Comparing five minima of two electrons on two charges 3/2

Two electrons move in the continuum around fixed charges 3/2 and 3/2. In atomic units Ĥ has their kinetic energy and all Coulomb energies, including C/R among the centres. E(R) is the lowest level of the symmetry named:
(a) X(1) and X(2) are a distance R apart: ¹Σg⁺ (totally symmetric) of D∞h
(b) X(1) and X(2) are a distance R apart: ¹Πu (transforming like x) or ¹Φu of D∞h
(c) X(1) and X(2) are a distance R apart: ¹Σu⁺ (transforming like z) of D∞h
(d) X(1) and X(2) are a distance R apart: ³Σg⁺ (totally symmetric) of D∞h
(e) X(1) and X(2) are a distance R apart: ³Πu (transforming like x) or ³Φu of D∞h
How do their minima over R compare?

Bounds are rounded outwards (lower ones down, upper ones up). Differences between minima and their percentages come from the printed bounds.

At sizes chosen from an uncertified scan of each curve, correlated Gaussians give upper bounds. Lower bounds come from Bazley's projection of the repulsion, or from Temple's inequality weighted by the inverse kinetic energy, with Bazley's bound on the next level of the same symmetry. Near each minimum:

curve | C | enclosures of E at sizes R
(a) | (9/4)/1 = 2.25 | [−2.38303020, −2.38302712] at 1.2605, [−2.38303607, −2.38303310] at 1.27, [−2.38303018, −2.38302680] at 1.2715
(b) | (9/4)/1 = 2.25 | [−1.3477735, −1.3477342] at 2.29, [−1.3478244, −1.3477906] at 2.33, [−1.3477593, −1.3477277] at 2.38
(c) | (9/4)/1 = 2.25 | [−1.69007417, −1.69007021] at 2.83, [−1.69007973, −1.69007672] at 2.85, [−1.69007394, −1.69007025] at 2.858
(d) | (9/4)/1 = 2.25 | [−1.33225385, −1.33224486] at 2.098, [−1.33226727, −1.33225929] at 2.11, [−1.3322564, −1.3322454] at 2.132
(e) | (9/4)/1 = 2.25 | [−1.3910038, −1.3909837] at 2.12, [−1.3910583, −1.3910314] at 2.15, [−1.3909938, −1.3909736] at 2.18

Scaling lengths by R turns R²Ĥ into a kinetic energy plus R times a fixed potential, so R²E is concave and lies above its chords. The chords through those sizes bound the minimum, and chords through further ones, which are not listed, show that E is higher in the rest of the range given. Where that range is open at one end or both, bounds without the electrons' repulsion cover what remains. A minimum over less than all R may be only local.

curve | sizes solved | range | R at the minimum | minimum | above (a)
(a) | 17 | R ≤ 5.5 | 1.2605 to 1.2715 | [−2.3830668, −2.38303310] | —
(b) | 20 | R ≤ 4.6 | 2.29 to 2.38 | [−1.347946, −1.3477906] | [1.03508710, 1.0352762] (±0.0091%)
(c) | 19 | R ≤ 17 | 2.83 to 2.858 | [−1.6900981, −1.69007672] | [0.69293500, 0.69299008] (±0.0040%)
(d) | 20 | R ≤ 3.7 | 2.098 to 2.132 | [−1.3322979, −1.33225929] | [1.05073520, 1.05080751] (±0.0034%)
(e) | 17 | R ≤ 6 | 2.12 to 2.18 | [−1.391103, −1.3910314] | [0.99193010, 0.9920354] (±0.0053%)

The minima are ordered (a) < (c) < (e) < (b) < (d). At R = 1.27, (a) is at least 0.69293500 below each of the others anywhere in its range.